4 to 39 fermions held together by springs and a Gaussian core in two dimensions

N identical fermions move in the two-dimensional continuum at zero total momentum, with H = Σpᵢ²/2m + Σv(rᵢⱼ) over all pairs and v(r) = r² + 8 exp(−(r/0.5)²). Units are ħ = m = 1. They have three spin states. Bound the bottom E of the spectrum when these hold 2 + 1 + 1, 4 + 4 + 4, 10 + 10 + 9 or 13 + 13 + 13 particles.

Bounds are rounded outwards (lower ones down, upper ones up). Gaps come from the printed numbers.

Pairs. At zero total momentum H is the sum over pairs of ap² + v with a = 2/N (Hall–Post), so an even pair is above that operator's lowest even level, and an odd pair above its lowest odd one. Even pairs outnumber odd ones by at most Σ(column − row) over the Young diagram whose columns are the spin populations.
Stars. H is also half the sum, over each choice of a central particle, of the others moving independently around it in ap² + v with a = 1/(N − 1) (Lévy-Leblond). They must fill its levels by Pauli's rule. Let Fₙ be the sum of the lowest n states; labels such as 1p count the levels within a partial wave. A spin state with n particles then contributes [(N − n)Fₙ + nFₙ₋₁]/2.
Upper bounds come from determinants of oscillator orbitals, the lowest being exp(−r²/2s), filled in the order x, y, xx, xy, …. With Q quanta, their internal kinetic energy is (Q + (N − 1))/2s, and their potential energy is a sum of Talmi integrals Iₖ, the means of v in the densities r²ᵏ exp(−r²/2s). As v is convex in r², any tangent α + λr² lies below it, and that solvable problem bounds E from the same side (envelope theory).

N = 2 + 1 + 1. At a = 1/2 the even and odd levels are at least 2.602 and 3.220. The diagram gives 2, so at least 2 of the 6 pairs are odd, and E ≥ 4 × 2.602 + 2 × 3.220 ≥ 16.84. At a = 1/3 the lowest states are at or above 2.378 (1s) and 2.786 (1p ×2), so E ≥ F₂ + 4 F₁ = 1 × 5.164 + 4 × 2.378 ≥ 14.67. The determinant has Q = 1 and ⟨H⟩ = 2/s + 4I₀ + 2I₁. At s = 0.569, I₀, I₁, … ≈ 2.5789, 2.5355, so ⟨H⟩ ≈ 3.515 + 15.387 and E ≤ 18.91. The tangent at r = 1.07 has α ≈ 0.45793 and λ ≈ 0.67171, so E ≥ 6α + 4√(8λ) ≥ 12.02.

N = 4 + 4 + 4. At a = 1/6 the even and odd levels are at least 2.058 and 2.255. The diagram gives −6, so at least 36 of the 66 pairs are odd, and E ≥ 30 × 2.058 + 36 × 2.255 ≥ 142.9. At a = 1/11 the lowest states are at or above 1.836 (1s), 1.940 (1p ×2) and 2.224 (1d ×2), so E ≥ 12 F₄ + 6 F₃ = 12 × 7.940 + 6 × 5.716 ≥ 129.5. The determinant has Q = 12 and ⟨H⟩ = 11.5/s + (1467/64)I₀ + (465/16)I₁ + (129/32)I₂ + (81/16)I₃ + (315/64)I₄. At s = 0.345, I₀, I₁, … ≈ 2.8177, 1.9459, 2.2205, 2.8000, 3.4606, so ⟨H⟩ ≈ 33.33 + 161.30 and E ≤ 194.7. The tangent at r = 1.05 has α ≈ 0.5261 and λ ≈ 0.6110, so E ≥ 66α + 23√(24λ) ≥ 122.7.

N = 10 + 10 + 9. At a = 2/29 the even and odd levels are at least 1.751 and 1.829. The diagram gives −98, so at least 252 of the 406 pairs are odd, and E ≥ 154 × 1.751 + 252 × 1.829 ≥ 730.5. At a = 1/28 the lowest states are at or above 1.583 (1s), 1.624 (1p ×2), 1.741 (1d ×2), 1.925 (1f ×2), 2.164 (1g ×2) and 2.445 (1h ×2), so E ≥ 19 F₁₀ + 20 F₉ + 4.5 F₈ = 19 × 18.936 + 20 × 16.491 + 4.5 × 14.327 ≥ 754.0. The determinant has Q = 57 and ⟨H⟩ = 42.5/s + ⟨V⟩. At s = 0.232, ⟨H⟩ ≈ 183.2 + 981.6 and E ≤ 1164.8. The tangent at r = 1.03 has α ≈ 0.6022 and λ ≈ 0.5406, so E ≥ 406α + 85√(58λ) ≥ 720.4.

N = 13 + 13 + 13. At a = 2/39 the even and odd levels are at least 1.669 and 1.728. The diagram gives −195, so at least 468 of the 741 pairs are odd, and E ≥ 273 × 1.669 + 468 × 1.728 ≥ 1264. At a = 1/38 the lowest states are at or above 1.520 (1s), 1.550 (1p ×2), 1.638 (1d ×2), 1.777 (1f ×2), 1.961 (1g ×2), 2.181 (1h ×2), 2.285 (2s) and 2.314 (2p ×2), so E ≥ 39 F₁₃ + 19.5 F₁₂ = 39 × 24.333 + 19.5 × 22.019 ≥ 1378. The determinant has Q = 96 and ⟨H⟩ = 67/s + ⟨V⟩. At s = 0.2, ⟨H⟩ ≈ 335.0 + 1806.4 and E ≤ 2142. The tangent at r = 1.04 has α ≈ 0.5631 and λ ≈ 0.5771, so E ≥ 741α + 134√(78λ) ≥ 1316.

Summary. The first bound puts every pair in the even level. The gap is between the best lower bound and the upper one, relative to the trial state's kinetic energy.
N | no Pauli rule | parity | stars | envelope | upper bound | gap
2 + 1 + 1 | 15.61 | 16.84 | 14.67 | 12.02 | 18.91 | 59% (parity)
4 + 4 + 4 | 135.8 | 142.9 | 129.5 | 122.7 | 194.7 | 155% (parity)
10 + 10 + 9 | 710.9 | 730.5 | 754.0 | 720.4 | 1164.8 | 224% (stars)
13 + 13 + 13 | 1236 | 1264 | 1378 | 1316 | 2142 | 228% (stars)